Two protons and two neutrons in the 0f7/2 shell with a hexadecapole force: bounds on the lowest I = 5, T = 0 level

Two protons and two neutrons occupy one j = 7/2 orbit, a finite basis of 16 states. In MeV,
H = −n₀ − 0.37 n₁ + 0.33 n₂ + 0.44 n₃ − 0.11 n₄ − 0.45 n₅ + 0.33 n₆ − 0.07 n₇,
where n_J counts the pairs of angular momentum J = 0, …, 7 (isospin 1 for even J, 0 for odd). The pair energies are those of a pure hexadecapole–hexadecapole attraction, rounded. Bound E, the lowest of the two levels with total spin I = 5 and isospin T = 0.

Bounds are rounded outwards (lower ones down, upper ones up), and the certificate's collected terms down. Gaps and percentages come from the printed numbers.

⟨H⟩ depends only on the mean n_J ≥ 0, so minimizing it under any conditions that every state obeys bounds E from below. There are 4·3/2 = 6 pairs, so E ≥ 6·(−1) = −6. Written as a sum over pairs, T² fixes Y = n₀ + n₂ + n₄ + n₆ at T(T + 1)/2 + 3·4·2/8 = 3. Likewise I² fixes X = 2 n₁ + 6 n₂ + 12 n₃ + 20 n₄ + 30 n₅ + 42 n₆ + 56 n₇ at I(I + 1) + 4·2·j(j + 1) = 30 + 126 = 156. These sum rules give −3.39, at n₀ = 3, n₅ = 6/13 and n₇ = 33/13.

The square of the rank-k multipole operator (k = 2, …, 7) can't be negative. Recoupled into pairs, it is G_k = 4 + 2 Σ R_k(J) n_J ≥ 0, with R_k(J) = −8(−1)^J{7/2 7/2 J; 7/2 7/2 k} (a 6j symbol). The isovector one (k ≥ 1) is G′_k = 12 + 2 (Σ_(J even) − 3 Σ_(J odd)) R_k(J) n_J ≥ 0. The SO(5) quasi-spin Casimir gives n₀ = [(4 − v)(18 − v)/4 + t(t + 1)]/8 at seniority v and reduced isospin t. State counting allows (v, t) = (4, 0), so n₀ = 0.

Of these 14 inequalities the minimum violates five. Each step imposes the violated one that raises the bound most. Only the closest runners-up are named.
1. Imposing n₀ ≤ 0 gives E ≥ −1.60, at n₄ = 3, n₅ = 36/13 and n₇ = 3/13. In its place, G₇ (which was −2.0) would give −2.76, G₅ (which was −1.6) would give −3.00 and G′₁ (which was −5.7) would give −3.01.
2. G₂ = 4 + (210 n₀ + 170 n₁ + 98 n₂ + 10 n₃ − 70 n₄ − 110 n₅ − 70 n₆ + 98 n₇)/105 is −24/35 there. Imposing G₂ ≥ 0 gives E ≥ −1.53, at n₁ = 1/7, n₄ = 3, n₅ = 225/91 and n₇ = 5/13.
Now all 14 hold. For a certificate, subtract the conditions with rounded multipliers, collect terms, and give all 6 pairs the lowest coefficient:
H ≥ H − 1.025 (−n₀) − 0.1019 G₂ − 0.3697 (Y − 3) − 0.00685 (X − 156)
≥ 1.770 − 0.549 n₀ − 0.549 n₁ − 0.176 n₂ + 0.348 n₃ − 0.549 n₄ − 0.549 n₅ − 0.260 n₆ − 0.549 n₇
≥ 1.770 − 6·0.549 ≥ −1.53.
Leaving out one group at a time, the linear program falls to −2.76 without seniority and to −1.60 without the even-rank G_k, and can spare the G′_k or the odd-rank G_k.

Trial states in this sector bound E from above. One of greatest G₂, with n_J ≈ 0, 0.67, 1.38, 0.38, 0.27, 1.14, 1.35, 0.81, gives E ≤ 0.23. The best I = 5, T = 0 vector in 38 determinants (40 ms), with n_J ≈ 0, 0.33, 1.45, 0.15, 1.04, 1.50, 0.51, 1.03, gives E ≤ −0.27. The best vector's excess of 1.26 MeV over −1.53 comes from the certificate's terms (multiplier times value in the unrounded state), led by 0.373·1.45 for n₂ (43%), 0.1019·4.26 for G₂ (34%), 0.289·0.510 for n₆ (12%) and 0.897·0.146 for n₃ (10%). The other 1% is rounding.

For O of the form a†a†a† (T1) or a†a†a (T2), the three-body terms of O†O + OO† ≥ 0 cancel, which leaves 37 matrix conditions on the n_J, of size ≤ 8. Step 2 violates four, above all T2 at rank 5/2 and isospin 1/2. That one implies 195 n₀ + 153 n₁ + 114 n₂ + 93 n₃ − 12 n₄ − 42 n₅ + 2 n₆ + 92 n₇ ≥ 0, where step 2 has −83, and this cut alone gives −1.41. With all 37, a minimum (uncertified) has n_J ≈ 0, 0.44, 0.00, 0.00, 3.00, 1.86, 0.00, 0.70.
conditions | E ≥ | gap | time
sum rules | −3.39 | 217% | <1 ms
linear program | −1.53 | 88% | 1 ms
+ T1 | −1.53 | 88% | 20 ms
+ T2 | −1.38 | 77% | 50 ms
Gaps to the upper bound are shares of the 1.44 MeV spread of the pair energies. So −1.38 ≤ E ≤ −0.27 MeV, with the lower bound from the T2 row, whose own certificate isn't printed.

Nearby spins have these numbers of levels, two lower bounds and upper bound.
I | levels | linear program | + T1, T2 | E ≤
0 | 3 | −3.21 | −3.08 | −2.95
2 | 4 | −2.70 | −2.63 | −1.17
3 | 2 | −1.65 | −1.47 | −0.15
4 | 5 | −2.49 | −2.47 | −2.14
5 | 2 | −1.53 | −1.38 | −0.27
6 | 5 | −2.17 | −2.07 | −1.47
7 | 2 | −1.22 | −1.20 | 0.22
8 | 3 | −0.98 | −0.96 | −0.66
The lowest T = 0 level lies at or below −2.95. Run on all 11 possible spins, listed or not, the linear program proves that it has I = 0, the least bound among the rest being −2.70 at I = 2.